A Delsarte–Yudin test of the axes through a Reed–Solomon code of length 3 and dimension 3 over GF(3) as a ground state of 1/r⁴ on ℝP⁵

N = 27 undirected axes in ℝ⁶ act as classical particles. Two at an angle θ have the distance r = sin θ. The energy E sums 1/r⁴ over all 351 pairs, and E₀ is its minimum. The candidate is the axes through the values of all polynomials of degree below 3 over GF(3) at 3 fixed points, with each symbol replaced by a vertex of an equilateral triangle centred at 0 and the whole vector normalized.

Bounds are rounded outwards (lower ones down, upper ones up). Unlike other decimals, differences from a bound (also as percentages) use its printed value.

Words that differ in w places have the inner product 1 − (1/2)w. Any 3 symbols determine a word, so inclusion–exclusion counts its partners as 6 at w = 1, 12 at w = 2, 8 at w = 3. For axes these inner products are squared.

With t = cos²θ, a pair has f(t) = 1/(1 − t)². The zonal polynomials of ℝP⁵ are P₁ = (6t − 1)/5, P₂ = (80t² − 48t + 3)/35, P₃ = (112t³ − 120t² + 30t − 1)/21, … Decimals are calculated from unrounded values, and then rounded.
t | partners n | f | P₁ | P₂ | P₃
0 | 12 | 1 | −1/5 | 3/35 | −1/21
1/4 | 14 | 16/9 | 1/10 | −4/35 | 1/28
So E/N = ½ Σ n f = 166/9. The candidate's structure factors S_k = 1 + Σ n P_k are S₁ = 0, S₂ = 3/7, S₃ = 13/14, so it's a 1-design. Any configuration's S_k are sums of squares, and for h = Σ c_k P_k,
2E/N = 27c₀ − h(1) + Σ n (f − h) + Σ_(k≥1) c_k S_k.
A bound needs h ≤ f and c₁, c₂, … ≥ 0.

Interpolating f at its own 0, 1/4, 1/4 gives Newton coefficients 1, 28/9, 176/27, and h = 134/81 + (364/81) P₁ + (77/27) P₂. It proves E₀/N ≥ 17.833, and misses the candidate by (c₂S₂)/2 ≈ 0.611.

In an ideal 2-design, the 26 partners would have Σt = 7/2, Σt² = 11/16. Radau quadrature puts them at 0 and the root of 56t − 11, with weights 8.18, 17.82. The divided differences of f at 0, 11/56, 11/56 are
order 0: 1, 3136/2025, 3136/2025
order 1: 5656/2025, 351232/91125
order 2: 492352/91125
Newton's products expand as
t = 1/6 + (5/6) P₁
t(t − 11/56) = 5/168 + (113/336) P₁ + (7/16) P₂
So h = 88919/54675 + 4.14467 P₁ + (215404/91125) P₂. The slack f − h = (3136/91125)t(t − 11/56)²(202 − 157t)/(1 − t)² is nonnegative on [0, 1). Hence E₀/N ≥ (27c₀ − h(1))/2 = (27 × 88919/54675 − 5491/675)/2, and
17.887 ≤ E₀/N ≤ 18.445.

These bounds differ by 0.558, which is 3.4% of the 16.2 saved over random positions. Of the slack, 9.0% comes from t = 1/4 and 91.0% from S₂. The candidate is not a ground state: numerical descent reaches a verified E/N ≤ 17.915, which is below the candidate's E/N by 0.529, or 95% of the gap. So 17.887 ≤ E₀/N ≤ 17.915.

Lower degrees give 17.3 (degree 1, contacts at 0.135).